Which excitation classes a density-matrix bound needs: the nitrosomethyl cation (H₂CNO⁺), (8e, 7o)

The model geometry is planar C2v, with these bond lengths in Å: C–N 1.24; N–O 1.13; each C–H 1.10. Angles: C–N–O 180°, H1–C–N 118°. H is the Coulomb Hamiltonian of 8 electrons in the 7 natural orbitals of a ¹A₁ CASSCF/cc-pVDZ solution, with 7 inner orbitals (6 a₁, 1 b₂) kept full. This finite model is defined by its integrals in double precision, and its lower bounds say nothing about the continuum.

Orbitals (C2v labels; main atomic weights):
1 (b₁): π(N–O); O 2p 59%, N 2p 38%
2 (a₁): σ(N–O); O 2p 57%, N 2p 28%
3 (b₁): mixed π; C 2p 46%, O 2p 27%
4 (b₂): in-plane π(N–O); O 2p 57%, N 2p 40%
5 (b₁): π*(C–N, N–O); C 2p 50%, N 2p 35%
6 (b₂): in-plane π*(N–O); N 2p 52%, O 2p 41%
7 (a₁): σ*(N–O); O 2p 32%, N 2s 26%, N 2p 22%

The determinant Φ with occupations |2222000⟩ lies at −167.9205 hartree. E is H's lowest singlet eigenvalue, in millihartree (mEh) from there, and −E will be called the correlation energy. If operators are sorted by whether each index is filled or empty in Φ, which classes tighten the lower bound?

Energy bounds are rounded outwards (lower ones down, upper ones up). The gaps and percentages that follow come from the printed numbers.

⟨H⟩ is linear in the one- and two-electron density matrices (the moments), so its minimum under conditions that every state obeys is a lower bound, here certified in interval arithmetic. The minimizing moments are called the optimum. With annihilators a, occupations n = a†a and their total N, ⟨B†B⟩ ≥ 0 for any linear combination B of monomials aa (D), a†a† (Q) or a†a (G). For aaa (T1) or a†aa (T2), the three-electron terms cancel in ⟨B†B + BB†⟩ ≥ 0. The moments are spin-invariant, and obey the sum rules ⟨X(N − 8)⟩ = ⟨XS_z⟩ = 0 for X = 1 or a†a.

Full CI (142 ¹A₁ functions) gives a state Ψ with the leading weights |2222000⟩ 0.906, |2202200⟩ 0.033, |2220020⟩ 0.023, |1221110⟩ 0.010, |2121011⟩ 0.0096, |1122101⟩ 0.0043 and occupations 1.978, 1.976, 1.926, 1.925, 0.095, 0.076, 0.025. Ψ proves E ≤ −154.035 and is numerically exact, so a lower bound's gap to that is its own slack. DQG gives E ≥ −164.95 in 0.07 s, a gap of 10.915 mEh, or 7.1% of the correlation energy.

Write o for an annihilator on the filled orbitals 1, 2, 3 and 4, and v for one on the empty 5, 6 and 7. The column Φ has ⟨B†B⟩, or ⟨B†B + BB†⟩, in Φ for a monomial B on distinct spin orbitals. Moments are uncertified. Barring one class of monomials from the B of DQG gives:
class | monomials | Φ | E ≥ without it | factor on the gap
oo (D) | C(8,2) = 28 | 1 | −169.53 | ×1.42
ov (D) | 8×6 = 48 | 0 | −165.65 | ×1.06
vv (D) | C(6,2) = 15 | 0 | −169.62 | ×1.43
o†o† (Q) | C(8,2) = 28 | 0 | −175.2 | ×1.94
o†v† (Q) | 8×6 = 48 | 0 | −175.2 | ×1.94
v†v† (Q) | C(6,2) = 15 | 1 | −173.17 | ×1.75
o†o (G) | 8×8 = 64 | 0 | −290.0 | ×12.5
o†v (G) | 8×6 = 48 | 0 | −813 | ×60.4
v†o (G) | 6×8 = 48 | 1 | −752 | ×54.8
v†v (G) | 6×6 = 36 | 0 | −205.0 | ×4.67

Without vv, the optimum violates D, for example on orbitals 4 [in-plane π(N–O)], 6 [in-plane π*(N–O)] and 7 [σ*(N–O)]. Take B₁ = a₄↓a₄↑, B₂ = a₆↓a₆↑ and B₃ = a₇↓a₇↑.
rounded mean of | Ψ | optimum
B₁†B₁ = n₄↑n₄↓ | 0.951 | 0.948
B₂†B₂ = n₆↑n₆↓ | 0.026 | 0.030
B₃†B₃ = n₇↑n₇↓ | 0.005 | 0.008
B₁†B₂ = a†₄↑a†₄↓a₆↓a₆↑ | −0.154 | −0.170
B₁†B₃ = a†₄↑a†₄↓a₇↓a₇↑ | −0.016 | −0.048
B₂†B₃ = a†₆↑a†₆↓a₇↓a₇↑ | 0.004 | −0.005
For B = B₁ + 4B₂ + 3B₃, the last column gives ⟨B†B⟩ = 0.948 + 16×0.030 + 9×0.008 − 8×0.170 − 6×0.048 − 24×0.005 = −0.268, against 0.180 in Ψ.

Without o†o†, the optimum violates Q, for example on orbitals 1 [π(N–O)], 3 [mixed π] and 5 [π*(C–N, N–O)]. Take B₁ = a†₅↑a†₅↓, B₂ = a†₃↑a†₃↓ and B₃ = a†₁↑a†₁↓.
rounded mean of | Ψ | optimum
B₁†B₁ = (1−n₅↑)(1−n₅↓) = 1 − n₅↑ − n₅↓ + n₅↑n₅↓ | 0.944 | 0.945
B₂†B₂ = (1−n₃↑)(1−n₃↓) = 1 − n₃↑ − n₃↓ + n₃↑n₃↓ | 0.035 | 0.042
B₃†B₃ = (1−n₁↑)(1−n₁↓) = 1 − n₁↑ − n₁↓ + n₁↑n₁↓ | 0.002 | 0.000
B₁†B₂ = a₅↓a₅↑a†₃↑a†₃↓ = a†₃↑a†₃↓a₅↓a₅↑ | −0.181 | −0.201
B₁†B₃ = a₅↓a₅↑a†₁↑a†₁↓ = a†₁↑a†₁↓a₅↓a₅↑ | −0.039 | −0.072
B₂†B₃ = a₃↓a₃↑a†₁↑a†₁↓ = a†₁↑a†₁↓a₃↓a₃↑ | 0.008 | −0.015
For B = B₁ + 3B₂ + 3B₃, the last column gives ⟨B†B⟩ = 0.945 + 9×0.042 + 9×0.000 − 6×0.201 − 6×0.072 − 18×0.015 = −0.585, against 0.101 in Ψ.

Without o†v, the optimum violates G, for example on orbitals 2 [σ(N–O)], 4 [in-plane π(N–O)], 6 [in-plane π*(N–O)] and 7 [σ*(N–O)]. Take B₁ = a†₆↑a₄↑, B₂ = a†₄↓a₆↓ and B₃ = a†₂↑a₇↑.
rounded mean of | Ψ | optimum
B₁†B₁ = n₄↑(1−n₆↑) = n₄↑ − n₄↑n₆↑ | 0.961 | 0.849
B₂†B₂ = (1−n₄↓)n₆↓ = n₆↓ − n₄↓n₆↓ | 0.036 | 0.135
B₃†B₃ = (1−n₂↑)n₇↑ = n₇↑ − n₂↑n₇↑ | 0.011 | 0.122
B₁†B₂ = a†₄↑a₆↑a†₄↓a₆↓ = a†₄↑a†₄↓a₆↓a₆↑ | −0.154 | −0.337
B₁†B₃ = a†₄↑a₆↑a†₂↑a₇↑ = −a†₂↑a†₄↑a₇↑a₆↑ | −0.037 | −0.319
B₂†B₃ = a†₆↓a₄↓a†₂↑a₇↑ = −a†₂↑a†₆↓a₇↑a₄↓ | 0.011 | −0.006
For B = B₁ + B₂ + B₃, the last column gives ⟨B†B⟩ = 0.849 + 0.135 + 0.122 − 2×0.337 − 2×0.319 − 2×0.006 = −0.218, against 0.648 in Ψ.

Now add one three-index class to DQG. An eigenvalue is the least value of a condition's mean square over B with coefficients of norm 1, here at the DQG optimum (– if above −10⁻⁵).
class | monomials | Φ | eigenvalue | E ≥ | gap closed
ooo (T1) | C(8,3) = 56 | 1 | – | −164.95 | 0%
oov (T1) | C(8,2)×6 = 168 | 0 | −0.0039 | −162.39 | 23%
ovv (T1) | 8×C(6,2) = 120 | 0 | −0.0037 | −164.05 | 8.2%
vvv (T1) | C(6,3) = 20 | 1 | – | −164.95 | 0%
o†oo (T2) | 8×C(8,2) = 224 | 0 | −0.0013 | −164.84 | 1.0%
o†ov (T2) | 8×8×6 = 384 | 0 | −0.0044 | −162.69 | 21%
o†vv (T2) | 8×C(6,2) = 120 | 1 | – | −164.95 | 0%
v†oo (T2) | 6×C(8,2) = 168 | 1 | – | −164.95 | 0%
v†ov (T2) | 6×8×6 = 288 | 0 | −0.0050 | −163.70 | 11%
v†vv (T2) | 6×C(6,2) = 90 | 0 | – | −164.95 | 0%

Within oov, the DQG optimum violates T1, for example on orbitals 1 [π(N–O)], 3 [mixed π] and 5 [π*(C–N, N–O)]. For B = a₅↑a₃↑a₁↑ (braces are anticommutators), {B†, B} = n₁↑n₃↑n₅↑ + (1−n₁↑)(1−n₃↑)(1−n₅↑) = 1 − n₁↑ − n₃↑ − n₅↑ + n₁↑n₃↑ + n₁↑n₅↑ + n₃↑n₅↑ has the mean 0.001 in Ψ, but −0.002 in that optimum. Alone, this inequality gives E ≥ −164.39, closing 5.1% of the gap.

Two classes in the same B also bring their cross terms. The best six of the 21 pairs within T1 or T2:
pair | their separate shares | E ≥ | gap closed
o†ov with v†vv | 21% and 0% | −160.49 | 41%
o†oo with v†ov | 1.0% and 11% | −160.77 | 38%
o†ov with v†ov | 21% and 11% | −161.02 | 36%
o†ov with v†oo | 21% and 0% | −161.17 | 35%
oov with ovv | 23% and 8.2% | −161.44 | 32%
ooo with ovv | 0% and 8.2% | −161.67 | 30%

Across o†ov and v†vv, the DQG optimum violates T2, for example on orbitals 2 [σ(N–O)], 6 [in-plane π*(N–O)] and 7 [σ*(N–O)]. Take B₁ = a†₂↓a₆↑a₂↑ and B₂ = a†₇↓a₇↑a₆↑.
rounded mean of | Ψ | DQG
{B₁†, B₁} = n₂↑(1−n₂↓)n₆↑ + (1−n₂↑)n₂↓(1−n₆↑) = n₂↓ − n₂↑n₂↓ + n₂↑n₆↑ − n₂↓n₆↑ | 0.0094 | 0.0089
{B₂†, B₂} = n₆↑n₇↑(1−n₇↓) + (1−n₆↑)(1−n₇↑)n₇↓ | 0.0054 | 0.0027
{B₁†, B₂} = −[n₆↑ + (1−n₆↑)]a†₂↑a†₇↓a₇↑a₂↓ = −a†₂↑a†₇↓a₇↑a₂↓ | 0.0065 | 0.0066
In the last column the cross term's size exceeds the Cauchy–Schwarz limit √(0.0089×0.0027) = 0.0049. For B = B₁ − 2B₂, ⟨B†B + BB†⟩ = 0.0089 + 4×0.0027 − 4×0.0066 = −0.0067, against 0.0050 in Ψ. Alone, this 2×2 block gives E ≥ −164.68, closing 2.5% of the gap.

Across o†oo and v†ov, the DQG optimum violates T2, for example on orbitals 1 [π(N–O)], 2 [σ(N–O)], 3 [mixed π], 5 [π*(C–N, N–O)] and 7 [σ*(N–O)]. Take B₁ = a†₂↑a₃↑a₁↑ and B₂ = a†₇↑a₅↑a₃↑.
rounded mean of | Ψ | DQG
{B₁†, B₁} = n₁↑(1−n₂↑)n₃↑ + (1−n₁↑)n₂↑(1−n₃↑) = n₂↑ − n₁↑n₂↑ + n₁↑n₃↑ − n₂↑n₃↑ | 0.0107 | 0.0160
{B₂†, B₂} = n₃↑n₅↑(1−n₇↑) + (1−n₃↑)(1−n₅↑)n₇↑ | 0.0096 | 0.0019
{B₁†, B₂} = −[n₃↑ + (1−n₃↑)]a†₁↑a†₇↑a₅↑a₂↑ = −a†₁↑a†₇↑a₅↑a₂↑ | −0.0086 | −0.0104
In the last column the cross term's size exceeds the Cauchy–Schwarz limit √(0.0160×0.0019) = 0.0055. For B = B₁ + 2B₂, ⟨B†B + BB†⟩ = 0.0160 + 4×0.0019 − 4×0.0104 = −0.0180, against 0.0147 in Ψ. Alone, this 2×2 block gives E ≥ −163.99, closing 8.8% of the gap.

From the best pair, classes are added according to the eigenvalue that they expose at the last optimum.
added | eigenvalue | spin-adapted operators | E ≥ | gap over −E | DQG gap closed | seconds
o†ov, v†vv | −0.0060 | 180 | −160.49 | 4.2% | 41% | 0.1
v†ov | −0.0058 | 288 | −159.64 | 3.6% | 49% | 0.2
v†oo | −0.0028 | 354 | −157.78 | 2.4% | 66% | 0.3
o†oo | −0.0017 | 442 | −155.336 | 0.84% | 88% | 0.5
o†vv | −0.00057 | 490 | −154.822 | 0.51% | 93% | 0.5
ooo, oov, ovv, vvv | not calculated | 637 | −154.822 | 0.51% | 93% | 0.6

With 28% of the operators, o†ov and v†vv bring 44% of what all of T1 and T2 bring.